Cutting a C₂₁H₁₅ anion with four hexagons into fragments: lower bounds in the extended Hubbard model

The neutral parent is C₂₁H₁₅, with the SMILES [CH2]C(=C)c1ccc2c(ccc3ccc4ccccc4c32)c1. Its 21 carbons, numbered in that order, have one π orbital each, and the 24 bonds are 1–2–3, 4–5–…–20, 2–4, 4–21, 7–20, 8–21, 11–20 and 14–19. The Hamiltonian is H = −t Σ hᵢⱼ + U Σ nᵢ↑nᵢ↓ + V Σ (nᵢ − 1)(nⱼ − 1), where hᵢⱼ = Σσ (c†ᵢσ cⱼσ + h.c.) hops along a bond. Here t = 1, U = 3 and V = 0.5 on the bonds, so energies are in units of t.

We bound E₀, the lowest energy of this finite lattice model with 22 π electrons, using interacting pieces of at most six atoms.

Bounds are rounded outwards (lower ones down, upper ones up). Gaps and percentages come from the printed numbers.

From above, the best determinant found, with Sᶻ = 1, gives −13.353 and a matrix-product state of bond dimension 300 gives E₀ ≤ −15.232, with a hopping energy of −25.7. For a lower bound, put xᵢ = nᵢ − 1 and qᵢ = xᵢ²/2. Since Σxᵢ = 1, the on-site terms equal 3Σqᵢ + 1.5, and any multiple μ(Σxᵢ − 1) can be subtracted. If H is cut into pieces, E₀ is at least the sum of their lowest eigenvalues, each taken over all electron numbers N and spins S (Anderson's bound).

Start with the bonds. Each term is shared equally among those of the 24 pieces that contain it. Here μ = 2.4, which leaves a constant of 3.9. Like pieces share a row.

piece | how many | N, S | energy ≥
−h₁₂ + 3q₁ + q₂ − 2.4x₁ − 0.8x₂ + 0.5x₁x₂ | 2 | 2, 0 | −1.683
−h₂₄ + q₂ + q₄ − 0.8(x₂ + x₄) + 0.5x₂x₄ | 6 | 2, 0 | −1.766
−h₄₅ + q₄ + 1.5q₅ − 0.8x₄ − 1.2x₅ + 0.5x₄x₅ | 10 | 2, 0 | −1.687
−h₅₆ + 1.5(q₅ + q₆) − 1.2(x₅ + x₆) + 0.5x₅x₆ | 6 | 2, 0 | −1.562

So E₀ ≥ 3.9 − 2×1.683 − 6×1.766 − 10×1.687 − 6×1.562 = −36.304. The pieces' ground states disagree: ⟨q₅⟩ is 0.189 in {5, 6} but 0.211 in {4, 5} (the symmetry-averaged trial state has 0.165). Moving a little of a term to the piece where it contributes the higher energy raises the sum.

The next table tunes the shares, then adds a free-electron piece that spans the whole graph (its minimum is −Σ|one-electron levels|), and then lets overlapping pieces trade terms Sᵢ·Sⱼ, xᵢxⱼ and longer hops that cancel in the sum. Each entry has its own tuned μ. A piece that lies inside a larger one is dropped. A linking piece is a bond that those rings miss, with its neighbours if that makes at most six.

pieces | how many | atoms in each | equal | tuned | free piece | trades | gap/hopping energy | seconds
bonds | 24 | 2 | −36.28 | −35.96 | −23.16 | −23.16 | 31% | 5.5
stars (an atom and its neighbours) | 19 | 3–4 | −20.53 | −18.60 | −18.53 | −18.18 | 11% | 11
connected triples | 35 | 3 | −23.68 | −22.10 | −20.09 | −19.68 | 17% | 17
hexagons with linking pieces | 5 | 6 | −19.51 | −19.23 | −17.94 | −17.68 | 9.5% | 24
connected sets of four | 58 | 4 | −23.77 | −18.23 | −18.17 | −17.47 | 8.7% | 160
bonds with all their neighbours | 22 | 4–6 | −20.58 | −17.91 | −17.85 | −16.79 | 6.1% | 95

For the bonds with all their neighbours, the three steps remove 50%, 1% and 20% of the equal shares' gap. The connected sets of four end above the hexagons with linking pieces, although the latter have up to six atoms.

Here is a whole certificate on the hexagons with linking pieces, with the shares from the column “free piece” rounded. Here μ = 0.95, which leaves a constant of 2.45. A piece's slack is its mean in the trial state less its bound.

piece | copies | N, S | energy ≥ | slack
−(h₁₂ + h₂₃) − 0.95h₂₄ − 0.3(h₄₅ + h₄,₂₁) + 3(q₁ + q₂ + q₃) + 1.95q₄ + 0.25q₅ + 0.35q₂₁ − 0.95(x₁ + x₂ + x₃) − 0.3x₄ − 0.1(x₅ + x₂₁) + 0.5(x₁x₂ + x₂x₃ + x₂x₄) + 0.15x₄x₅ + 0.2x₄x₂₁ | 1 | 8, 0 | −2.586 | 0.193
−0.6h₄₅ − 0.55h₄,₂₁ − 0.9h₅₆ − 0.65h₆₇ − 0.3h₇₈ − 0.5h₈,₂₁ + 1.05q₄ + 2.75q₅ + 3q₆ + 2.1q₇ + 1.7q₈ + 2.65q₂₁ − 0.6x₄ − 0.8(x₅ + x₂₁) − 0.9x₆ − 0.5x₇ − 0.45x₈ + 0.35x₄x₅ + 0.3x₄x₂₁ + 0.5(x₅x₆ + x₆x₇ + x₈x₂₁) + 0.4x₇x₈ | 1 | 6, 0 | −2.582 | 0.412
−0.2(h₇₈ + h₇,₂₀) − 0.55h₈₉ − 0.85h₉,₁₀ − 0.6h₁₀,₁₁ − 0.25h₁₁,₂₀ + 0.9q₇ + 1.3q₈ + 3(q₉ + q₁₀) + 1.5q₁₁ + 1.65q₂₀ − 0.4x₇ − 0.5(x₈ + x₁₁) − 0.9(x₉ + x₁₀) − 0.45x₂₀ + 0.1x₇x₈ + 0.5(x₇x₂₀ + x₈x₉ + x₉x₁₀ + x₁₀x₁₁) + 0.25x₁₁x₂₀ | 1 | 7, 1/2 | −1.870 | 0.516
−0.6h₁₁,₁₂ − 0.2h₁₁,₂₀ − 0.85h₁₂,₁₃ − 0.55h₁₃,₁₄ − 0.25h₁₄,₁₉ − 0.15h₁₉,₂₀ + 1.5q₁₁ + 3(q₁₂ + q₁₃) + 1.4q₁₄ + 0.9q₁₉ + 1.35q₂₀ − 0.45x₁₁ − 0.9(x₁₂ + x₁₃) − 0.4(x₁₄ + x₂₀) − 0.35x₁₉ + 0.5(x₁₁x₁₂ + x₁₂x₁₃ + x₁₃x₁₄ + x₁₉x₂₀) + 0.25x₁₁x₂₀ | 1 | 6, 0 | −1.818 | 0.498
−0.6(h₁₄,₁₅ + h₁₈,₁₉) − 0.25h₁₄,₁₉ − 0.95(h₁₅,₁₆ + h₁₆,₁₇) − 0.9h₁₇,₁₈ + 1.6q₁₄ + 3(q₁₅ + q₁₆ + q₁₇ + q₁₈) + 2.1q₁₉ − 0.55(x₁₄ + x₁₉) − 0.9(x₁₅ + x₁₆ + x₁₇ + x₁₈) + 0.5(x₁₄x₁₅ + x₁₄x₁₉ + x₁₅x₁₆ + x₁₆x₁₇ + x₁₇x₁₈ + x₁₈x₁₉) | 1 | 6, 0 | −3.143 | 0.294
−0.05(h₂₄ + h₁₅,₁₆ + h₁₆,₁₇) − 0.1(h₄₅ + h₅₆ + h₁₇,₁₈) − 0.15(h₄,₂₁ + h₉,₁₀ + h₁₂,₁₃) − 0.35h₆₇ − 0.5(h₇₈ + h₈,₂₁ + h₁₄,₁₉) − 0.8h₇,₂₀ − 0.45(h₈₉ + h₁₃,₁₄) − 0.4(h₁₀,₁₁ + h₁₁,₁₂ + h₁₄,₁₅ + h₁₈,₁₉) − 0.55h₁₁,₂₀ − 0.85h₁₉,₂₀ − 0.05(x₄ + x₅ + x₆ + x₇ + x₉ + x₁₀ + x₁₂ + x₁₃ + x₁₅ + x₁₆ + x₁₇ + x₁₈ + x₁₉ + x₂₁) − 0.1x₂₀ | 1 | free | −8.424 | 0.829

So E₀ ≥ 2.45 − 2.586 − 2.582 − 1.870 − 1.818 − 3.143 − 8.424 = −17.973. The slacks add up to 2.742, which is this certificate's gap up to rounding, and 30% of that lies in the free piece. The best entry in the table of all the cuts gives −16.79 ≤ E₀ ≤ −15.232.